Li²⁺ in a spherical cavity with a Robin wall: Temple and Lehmann bounds

In atomic units, H = −½∇² − 3/r acts in the 3D continuum region r < 1.5, with ∂ψ/∂r = 0.25ψ at r = 1.5. Enclose E, the lowest level with ℓ = 0. Levels are counted within that sector.

Bounds, including intermediate ones, are rounded outwards (lower ones down, upper ones up). Gaps and percentages come from the printed numbers.

If E < ρ ≤ E₂, the second level, then (H − E)(H − ρ) ≥ 0. That gives Temple's E ≥ ⟨H⟩ − variance/(ρ − ⟨H⟩) whenever ⟨H⟩ < ρ. A polynomial with one node whose local energy Hψ/ψ is proved to exceed −1.76 shows that E₂ does too. Rounding down, take ρ = −1.8.

Put r = 1.5x and write the radial function as f(x). On 0 < x < 1,
  Hf = [−2x f″ − 4f′ − 18f]/(9x).
The measure is x² dx, and f needs f′(1) = (3/8)f(1). The first four basis functions are
  f₁ = 5 + 3x,  Hf₁ = −(34/3)/x − 6
  f₂ = 13x − 5x²,  Hf₂ = −(52/9)/x − 58/3 + 10x
  f₃ = 21x² − 13x³,  Hf₃ = −28 − (22/3)x + 26x²
  f₄ = 29x³ − 21x⁴,  Hf₄ = −(232/3)x + (106/3)x² + 42x³
i, j | ⟨fᵢ, fⱼ⟩ | ⟨fᵢ, Hfⱼ⟩ | ⟨Hfᵢ, Hfⱼ⟩
1, 1 | 529/30 | −325/6 | 1876/9
1, 2 | 331/20 | −436/9 | 4813/27
2, 2 | 1649/105 | −2357/54 | 12514/81
1, 3 | 317/21 | −1267/30 | 20048/135
2, 3 | 811/56 | −12031/315 | 53249/405
3, 3 | 487/36 | −13957/420 | 816/7
1, 4 | 2305/168 | −556/15 | 17339/135
2, 4 | 1115/84 | −14093/420 | 46742/405
3, 4 | 4513/360 | −1213/42 | 40193/378
4, 4 | 5809/495 | −31007/1260 | 96979/945

Alone, f₁ has ⟨H⟩ = −1625/529 ≈ −3.07 and variance 2.385. Subtracting 2.385/1.27 ≈ 1.88 gives E ≥ −4.95.
The 2×2 secular equation 27441ε² + 152644ε + 157948 = 0 has roots −4.1883 and −1.3742 (rounded up), so E ≤ −4.1883. Lehmann's vector, which maximizes the Temple bound, is near
  f = f₁ + f₂ = 5 + 16x − 5x²,
  Hf = −(154/9)/x − 76/3 + 10x,
with ⟨H⟩ = −183995/62784 ≈ −2.931 and variance 2.241. Subtracting 2.241/1.131 ≈ 1.981 gives E ≥ −4.92.
The 3×3 secular equation 84249ε³ − 623ε² − 2665376ε − 4151448 = 0 has roots −4.5605, −1.7187 and 6.2867 (rounded up), so E ≤ −4.5605. Lehmann's vector is near
  f = f₁ − 3f₂ + f₃ = 5 − 36x + 36x² − 13x³,
  Hf = 6/x + 24 − (112/3)x + 26x²,
with ⟨H⟩ = −56535/20792 ≈ −2.719 and variance 1.941. Subtracting 1.941/0.919 ≈ 2.112 gives E ≥ −4.84.
The 4×4 secular equation ε⁴ − 19.9128ε³ − 35.3641ε² + 584.884ε + 1016.27 ≈ 0 has roots −4.6480, −1.7510, 6.2126 and 20.100 (rounded up), so E ≤ −4.6480. Lehmann's vector is near
  f = 3f₁ − 5f₂ + 5f₃ − 2f₄ = 15 − 56x + 130x² − 123x³ + 42x⁴,
  Hf = −(46/9)/x − 184/3 + 68x + (178/3)x² − 84x³,
with ⟨H⟩ ≈ −3.22 and variance 2.227. Subtracting 2.227/1.42 ≈ 1.57 gives E ≥ −4.79.

More polynomials close the gap, which is given relative to Δ = E₂ − E ≈ 2.90:
functions | Ritz upper | Temple with Ritz's vector | Lehmann lower | gap/Δ | seconds
1 | −3.0 | −5.0 | −5.0 | 0.69 | 0.001
2 | −4.18 | −7.31 | −4.92 | 0.26 | 0.002
3 | −4.56 | −6.19 | −4.82 | 0.090 | 0.003
4 | −4.64 | −4.93 | −4.78 | 0.048 | 0.003
6 | −4.65585 | −4.65728 | −4.65664 | 2.7e-4 | 0.007
8 | −4.65586970 | −4.65587126 | −4.65587041 | 2.4e-7 | 0.01
11 | −4.6558697110126 | −4.6558697110207 | −4.6558697110157 | 1.1e-12 | 0.02

At ρ = −1.8, raising the lower bound from −4.78 to −4.6558697110157 closes 89% of the 4-function gap.

The sector's lowest level of H + g/r is concave in g, with slope ⟨1/r⟩. Local-energy bounds put it above −4.391 at g = 0.1, above −4.936 at g = −0.1 and below −4.655 at g = 0. The two chords give 2.64 ≤ ⟨1/r⟩ ≤ 2.81.